Is there a complete gap above band 4 of a tetragonal lattice with space group P4₂mc?

An atom in the infinite continuum has H = −∇² + V with

V = 0.8 (cos x + cos y) + 0.5 (cos x cos z − cos y cos z) − 0.5 (cos 2x sin z − cos 2y sin z).

The coordinates are the phases bᵢ·r of the cell's reciprocal basis, so ∇² = ∂x² + ∂y² + 1.5∂z², with energies in units of ħ²b₁²/2m. Reciprocal vectors G = (h, j, l) have integer entries, and |G|² = h² + j² + 1.5l². Bound Δ = min E₅(k) − max E₄(k), over the whole Brillouin zone of the primitive cell.

Bounds are rounded outwards (lower ones down, upper ones up), and squared distances are rounded up. Percentages and bounds on Δ come from the printed numbers, unless marked “before rounding” or “by slope”.

Term by term V ≥ −(0.8×2 + 0.5×2 + 0.5×2) = −3.6, and subdividing the cell proves V ≥ v = −2.02.

Symmetry and time reversal leave 1/16 of the zone, a polyhedron with corners Γ = (0, 0, 0), X = (1/2, 0, 0), Z = (0, 0, 1/2), M = (1/2, 1/2, 0), R = (1/2, 0, 1/2) and A = (1/2, 1/2, 1/2), where |k|² ≤ 7/8. Plane waves up to a cutoff give upper bounds. On the rest H(k) ≥ d(G) = (|G| − |k|max)² − 2.02. If every d exceeds 1.3, subtracting Σ V|G⟩⟨G|V/(d − 1.3) over them (Schur) gives a lower matrix, whose levels below 1.3 are lower bounds at every k. Where a coarse search puts the edges, the two matrices give:

G² up to | waves | least d | E₄ at M | E₅ at (1/2, 1/4, 1/2)
4 | 31 | (√5 − 0.935)² − 2.02 ≈ −0.3 | ≤ 1.054, no lower bound | ≤ 0.922, no lower bound
7 | 73 | (√8 − 0.935)² − 2.02 ≈ 1.6 | [0.813, 0.969] | [0.654, 0.855]
11.5 | 153 | (√13 − 0.935)² − 2.02 ≈ 5.1 | [0.9465, 0.9505] | [0.8399, 0.8416]
18.5 | 291 | (√19 − 0.935)² − 2.02 ≈ 9.7 | [0.948381, 0.948481] | [0.840659, 0.840745]

With 291 waves, the symmetry points and corners show that Δ ≤ 0.846 − 0.948 = −0.102:

k | levels for V = 0 | lower bands, roughly | E₄ | E₅
Γ | 0, 1 (×4) | −0.57, 0.61, 0.61 | [0.606, 0.607] | [0.845, 0.846]
X | 1/4 (×2), 5/4 (×4) | −0.52, 0.19, 0.65 | [0.720, 0.721] | [0.982, 0.983]
Z | 3/8 (×2), 11/8 (×8) | −0.20, −0.20, 0.82 | [0.823, 0.824] | [1.022, 1.023]
M | 1/2 (×4), 2 (×8) | −0.46, 0.22, 0.22 | [0.948, 0.949] | [1.055, 1.056]
R | 5/8 (×4), 13/8 (×8) | −0.18, −0.12, 0.38 | [0.808, 0.809] | [0.853, 0.854]
A | 7/8 (×8) | −0.09, −0.09, 0.41 | [0.408, 0.409] | [0.882, 0.883]

In between, use that H(k) − |k|² is affine in k. Cut the domain into eight cells and freeze the four lowest states of each centre. Their top Ritz value is at least E₄ and convex in k, so the corners prove E₄ ≤ 1.072, as the worst cell keeps the better bound that the same test gave on a larger cell, from which it was cut:

corners (worst 6 cells) | top Ritz value there | bound kept from a larger cell
Γ, Z, R, (1/4, 1/4, 1/4) | 0.963, 0.993, 1.080, 0.523 | 1.072 on Γ, Z, R, A
(1/4, 1/4, 1/4), X, M, A | 0.491, 1.068, 1.051, 0.596 | –
Γ, X, R, (1/4, 1/4, 1/4) | 0.976, 0.958, 1.059, 0.558 | –
(1/4, 1/4, 0), (1/2, 1/4, 0), M, (1/4, 1/4, 1/4) | 0.952, 0.983, 1.057, 0.474 | –
(1/4, 1/4, 1/4), X, R, A | 0.509, 1.026, 1.023, 0.608 | –
(1/4, 1/4, 1/4), Z, R, A | 0.542, 1.025, 0.998, 0.552 | –

For E₅, cut the domain afresh, and in each cell add to the lower matrix a large multiple of the projector on the centre's four lowest states. That has rank four, so the least eigenvalue μ is still at most E₅. For any point c, μ − |k − c|² is concave in k, so its least value at the corners bounds the whole cell. With rounded entries this gives E₅ ≥ 0.564:

corners (worst 6 cells) | μ there | c | squared distance to c | least difference
(1/4, 1/4, 1/4), X, R, A | 1.157, 0.760, 0.721, 0.691 | (0.5, 0.28, 0.28) | 0.065, 0.196, 0.151, 0.121 | 0.564
(1/4, 1/4, 1/4), X, M, A | 1.165, 0.752, 1.006, 0.702 | (0.5, 0.27, 0.27) | 0.064, 0.183, 0.163, 0.133 | 0.569
(1/4, 0, 1/4), X, R, (1/4, 1/4, 1/4) | 0.897, 0.804, 0.680, 1.148 | (0.5, 0, 0.33) | 0.073, 0.164, 0.044, 0.135 | 0.636
Γ, X, M, (1/4, 1/4, 1/4) | 0.730, 0.823, 0.925, 1.166 | (0.16, 0.15, 0) | 0.049, 0.139, 0.239, 0.112 | 0.681
(1/4, 1/4, 1/4), Z, R, A | 1.124, 0.916, 0.750, 0.757 | (0.42, 0.24, 0.5) | 0.123, 0.234, 0.064, 0.074 | 0.682
(1/4, 0, 1/4), Z, R, (1/4, 1/4, 1/4) | 0.892, 0.924, 0.684, 1.140 | (0.49, 0, 0.5) | 0.152, 0.241, 0.001, 0.214 | 0.683

Conversely, E₄ ≥ 0.948381 at M and E₅ ≤ 0.81045 at (1/2, 1/16, 1/2), found by the bisection below, so Δ ≤ −0.137931. The slack is the distance to that, as a share of its size. Now bisect the worst cell repeatedly, each half keeping its parent's bound if that is better. Here the corner values and distances aren't rounded. For comparison, the last column uses only that √(E + 2.02) has slope at most 1 in k, with at least as many cells.

cells | max E₄ ≤ | min E₅ ≥ | Δ ≥ | slack | time | Δ ≥, by slope
3 + 3 | 1.096 | 0.438 | −0.658 | 377% | 0.6 s | −3.286
8 + 8 | 1.072 | 0.567 | −0.505 | 266% | 1.8 s | −2.445
40 + 40 | 0.987 | 0.769 | −0.218 | 58% | 10 s | −1.348
200 + 200 | 0.958 | 0.808 | −0.150 | 8.8% | 53 s | −0.694
800 + 800 | 0.94884 | 0.81009 | −0.13875 | 0.59% | 220 s | −0.385

So −0.13875 ≤ Δ ≤ −0.137931, and the bands overlap. Before rounding, the cutoff's uncertainty in the two levels behind the upper bound makes up 26% of this interval. Discarding the cells whose bounds rule them out puts the minimum within 0.08 of (1/2, 1/16, 1/2), up to symmetry. The symmetry points and corners alone overestimate Δ by at least 0.845 − 0.949 + 0.1379 = 0.0339.

The same proof at other depths gives:

V scaled by | max E₄ | min E₅ | Δ
0.5 | [1.297, 1.303] | [0.861, 0.866] | [−0.442, −0.431]
1 | [0.948381, 0.94884] | [0.81009, 0.81045] | [−0.13875, −0.137931]
1.5 | [0.355, 0.370] | [0.425, 0.440] | [0.055, 0.085]
2 | [−0.194, −0.185] | [−0.139, −0.116] | [0.046, 0.078]

The gap opens between 1 and 1.5 times this depth.